Rydberg blockade on an 18-site patch of the Lieb lattice, at detuning Δ = 2

18 atoms sit on a square grid of spacing 1 (dots are empty):
  1  2  3  4  .  .
  .  5  .  6  .  .
  7  8  9 10 11 12
  . 13  . 14  .  .
 15 16 17 18  .  .
A radius of 1.6 blockades 33 pairs. No such pair may be doubly excited. In units of half the Rabi frequency, H = −Σ σˣᵢ − Δk on the allowed configurations, where k counts excited atoms and Δ = 2. Bound the lowest energy E₀.

Bounds, including those on Hψ/ψ, ⟨k⟩ and the cliques' levels, are rounded outwards (lower ones down, upper ones up). Widths come from the printed bounds.

Keeping the blockade only inside the cliques {1,2}, {3,4,6}, {5,7,8}, {9,10,14}, {11,12}, {13,15,16}, {17,18} enlarges the space, which can only lower the energy. Each clique is then a superatom whose drive grows as √size, with lowest level −(2 + √(4 + 4×3))/2 = −3 and −(2 + √(4 + 4×2))/2 > −2.733, so E₀ ≥ −4×3 − 3×2.733 = −20.199.

Off-diagonal elements are ≤ 0, so E₀ ≥ min Hψ/ψ for any ψ > 0 (Barta). The N(k) configurations with k excitations leave at most F(k) atoms free to be excited. Take ψ = 1.09ᵏ. Then Hψ/ψ (last column) is lowest for an excited set that leaves the most free:
k | N | such a set | its free atoms | F | −k/1.09 − 2k − 1.09F ≥
0 | 1 | {} | {1…18} | 18 | −19.62
1 | 18 | {12} | {1…10,13…18} | 16 | −20.36
2 | 120 | {1,12} | {3,4,6…10,13…18} | 13 | −20.01
3 | 382 | {1,3,12} | {7,8,9,10,13…18} | 10 | −19.66
4 | 626 | {1,7,12,15} | {3,4,6,9,10,14,17,18} | 8 | −20.39
5 | 536 | {1,3,7,12,15} | {9,10,14,17,18} | 5 | −20.04
6 | 225 | {1,3,7,9,11,15} | {17,18} | 2 | −19.69
7 | 36 | {1,3,7,9,11,15,17} | {} | 0 | −20.43
So this ψ gives E₀ ≥ −20.43. From above, ψ = 1.7ᵏ weights the rows by N×2.89ᵏ ≈ 1, 52.0, 1002, 9221, 43,668, 108,057, 131,090, 60,616. The unrounded weights give ⟨k⟩ ≥ 5.5286, so E₀ ≤ −(2 + 2/1.7)⟨k⟩ ≤ −17.56.

Now let ψ be any function of k. Barta gives E₀ ≥ −20.02 if every ratio r(k) = ψ(k+1)/ψ(k) has F(k)r(k) ≤ 20.02 − 2k − k/r(k−1). Rounding each down:
  r(0) = 20.02/18 → 1.112
  r(1) = (20.02 − 2 − 1/1.112)/16 → 1.07
  r(2) = (20.02 − 4 − 2/1.07)/13 → 1.088
  r(3) = (20.02 − 6 − 3/1.088)/10 → 1.126
  r(4) = (20.02 − 8 − 4/1.126)/8 → 1.058
  r(5) = (20.02 − 10 − 5/1.058)/5 → 1.058
  r(6) = (20.02 − 12 − 6/1.058)/2 → 1.174
and finally 20.02 − 14 − 7/1.174 ≈ 0.057 ≥ 0. This is a tridiagonal eigenproblem with squared off-diagonals (k+1)F(k) = 18, 32, 39, 40, 40, 30, 14. Rayleigh's upper bound replaces F(k) by its mean (k+1)N(k+1)/N(k), giving 18, 2²×120/18 ≈ 26.7, 3²×382/120 ≈ 28.7, 4²×626/382 ≈ 26.2, 5²×536/626 ≈ 21.4, 6²×225/536 ≈ 15.1, 7²×36/225 ≈ 7.84.

Or each excited atom brings its own factor:
atoms | neighbours | factor | true occupation ≈
12 | 12: {11} | 1.4 | 0.71
1, 15 | 1: {2,5} | 1.25 | 0.59
4, 18 | 4: {3,6} | 1.25 | 0.59
2, 16 | 2: {1,3,5} | 1.25 | 0.21
7 | 7: {5,8,13} | 1.27 | 0.67
3, 17 | 3: {2,4,5,6} | 1.25 | 0.20
8 | 8: {5,7,9,13} | 1.23 | 0.13
10 | 10: {6,9,11,14} | 1.23 | 0.41
11 | 11: {6,10,12,14} | 1.32 | 0.11
6, 14 | 6: {3,4,9,10,11} | 0.45 | 0.004
5, 13 | 5: {1,2,3,7,8,9} | 0.45 | 0.002
9 | 9: {5,6,8,10,13,14} | 1.27 | 0.36
Of the 1944 configurations, none is worse than the first of these three:
  {5,6,12,13,14} excited, none free: −10 − 4/0.45 − 1/1.4 ≥ −19.604
  {4,5,10,12,13,18} excited, none free: −12 − 2/1.25 − 2/0.45 − 1/1.23 − 1/1.4 ≥ −19.572
  {2,6,8,12,14,16} excited, none free: −12 − 2/1.25 − 2/0.45 − 1/1.23 − 1/1.4 ≥ −19.572
So E₀ ≥ −19.604, against −20.43 with one factor.

Barta's and Rayleigh's bounds, each optimized separately, with parameters counted after symmetry and widths relative to the 4.4367 that driving provably gains below −14:
  ψ(k), from the two tridiagonal eigenvalues (7 parameters): [−20.0107, −17.5978], 54%
  a factor per excited atom (12 parameters, 0.1 s): [−19.5356, −18.3506], 27%
  × a function of k (18 parameters, 0.1 s): [−19.2996, −18.3530], 21%
  × a factor per free atom (27 parameters, 0.6 s): [−18.6670, −18.4275], 5.4%
  × pair factors at distance 2 in the blockade graph (51 parameters, 2 s): [−18.6067, −18.4286], 4.0%
  eigenvector (all 1944 configurations): [−18.4368, −18.4367]

Elsewhere ψ(k) gives [−4.00, −3.66] at Δ = −4, [−11.23, −9.24] at Δ = 0 and [−140.71, −140.39] at Δ = 20. For large Δ the ends approach −7Δ − 14/Δ and −7Δ − 7.84/Δ.